Is there a gap in a qutrit chain with the moves 02 ↔ 20 and 12 ↔ 21?

Each site of an infinite chain has the states |0⟩, |1⟩, |2⟩, and H = Σhᵢ, where hᵢ acts on 2 consecutive sites as P₁ + P₂ + P₃, with orthogonal projectors on
P₁: 3|02⟩ − |20⟩
P₂: 3|12⟩ − 2|21⟩
P₃: the span of |10⟩, |22⟩
Bound Δ, the infimum of the positive spectrum over all finite defects and domain walls between zero-energy states.

All bounds are rounded outwards (lower ones down, upper ones up). The percentage width comes from the printed bounds, as does the percentage after “at least”, which is rounded down.

The moves conserve the counts N(1) and N(2). Up to period 3, the repeating patterns on which no term acts are 0 and 1.

Upper bounds. H maps a finite defect in such patterns only to other shapes and positions of it, and any positive level among these is at least Δ (z is the Bloch phase per step, tried at ±1). A search of hundreds of defects for low levels gave these examples:
- …000 2 000… only hops, in steps of 1. On it 10H = 10 − 3z − 3z⁻¹. At z = 1 this is 2/5.
- …111 2 111… only hops, in steps of 1. On it 13H = 13 − 6z − 6z⁻¹. At z = 1 this is 1/13.

On 3 sites, h₁+h₂ splits the strings on which it acts into connected classes:
002 020 200: [[9,−3,0], [−3,10,−3], [0,−3,1]]/10, eigenvalues 0, 7/10, 13/10
010 (and 3 more with this spectrum): 1
012 021 201: [[90,−60,0], [−60,157,−39], [0,−39,13]]/130, characteristic polynomial x(65x² − 130x + 47), eigenvalues 0, (65 − 3√130)/65, (65 + 3√130)/65
022 202 220: [[19,−3,0], [−3,10,−3], [0,−3,11]]/10, eigenvalues 7/10, 13/10, 2
102 120 210: [[247,−39,0], [−39,103,−60], [0,−60,170]]/130, characteristic polynomial (x − 2)(65x² − 130x + 47), eigenvalues (65 − 3√130)/65, (65 + 3√130)/65, 2
112 121 211: [[9,−6,0], [−6,13,−6], [0,−6,4]]/13, eigenvalues 0, 7/13, 19/13
122 212 221: [[22,−6,0], [−6,13,−6], [0,−6,17]]/13, eigenvalues 7/13, 19/13, 2
222: 2

A short certificate, checked exactly, is M = {h₁,h₂} + ΣᵢΣ_P aᵢ(P) Pᵢ ≥ 0, where h = ΣP:
projector | a₁, a₂ | 1 − Σa
P₁ | 0.65, 0.324 | 0.026
P₂ | 0.546, 0.428 | 0.026
P₃ | 0.444, 0.53 | 0.026
The anticommutators have total weight 1 at distance 1, as in H², and farther terms commute and have products ≥ 0. So the translates of M add up to at most H² − 0.026H, and Δ ≥ 0.026. On each class of connected states on which a term acts, M is
002 020 200: [[1458,−1836,450], [−1836,3987,−1125], [450,−1125,325]]/5000, eigenvalues 0, 0.105, 1.05
010 (and 1 more with this spectrum): 53/100
012 021 201: eigenvalues 0, 0.000566, 1.63
022 202 220: [[14575,−3825,450], [−3825,2683,−2136], [450,−2136,3382]]/5000, eigenvalues 0.0646, 0.906, 3.16
100 (and 1 more with this spectrum): 111/250
102 120 210: eigenvalues 0.000139, 1.60, 2.79
112 121 211: eigenvalues 0, 0.0117, 1.39
122 212 221: eigenvalues 0.000246, 1.35, 3.03
222: 1487/500

Lower bounds. Let εₘ be the least nonzero level of m consecutive terms with open ends. Terms more than 1 apart commute, so their products are ≥ 0, and ‖h‖ ≤ 1. Squaring the block and adding its translates, as Knabe did, then gives Δ ≥ (mεₘ − 1)/(m − 1), which no length below makes positive. Gosset and Mozgunov's weights j(m + 1 − j) on the terms give (ε₇ − 1/12) at m = 7. More flexibly, a semidefinite program makes Σᵢⱼhᵢhⱼ/(m − |i − j|) − γΣhᵢ/m + Y⊗1 − 1⊗Y ≥ 0 on the block, where Y acts on the excited states of m − 1 terms, within each class of strings that they connect. Over all translates Y cancels and only distant products are missing, so H² ≥ γH and Δ ≥ γ.
m | largest matrix | εₘ ≥ | in the class of | Gosset–Mozgunov | unknowns in Y | γ | seconds
2 | 3 | 0.4737 | 012 | none | 4 | 0.0769230 | 0.03
3 | 6 | 0.3000 | 0112 | none | – | not run | 0.01
4 | 10 | 0.2218 | 01112 | 0.0259 | – | not run | 0.02
5 | 20 | 0.1793 | 011112 | 0.0398 | – | not run | 0.05
6 | 35 | 0.1535 | 0111112 | 0.0480 | – | not run | 0.2
7 | 70 | 0.1365 | 01111112 | 0.0531 | – | not run | 0.5

What mattered at m = 2. Each version of that inequality is limited by a worst block state (uncertified), whose products at distance 0, 1, … add up to about the best γ, in units of its energy.
version | % of its energy in the leading parts of h | products by distance | γ
Y = 0 | P₂: 47, P₃: 27, P₁: 26 | 1.000, −1.053 | none
full | P₂: 100 | 1.0000, −0.9231 | 0.0769230

So 0.0769230 ≤ Δ ≤ 1/13, a width of under 0.001% of the upper bound. The level ε₇ exceeds Δ by at least 77%.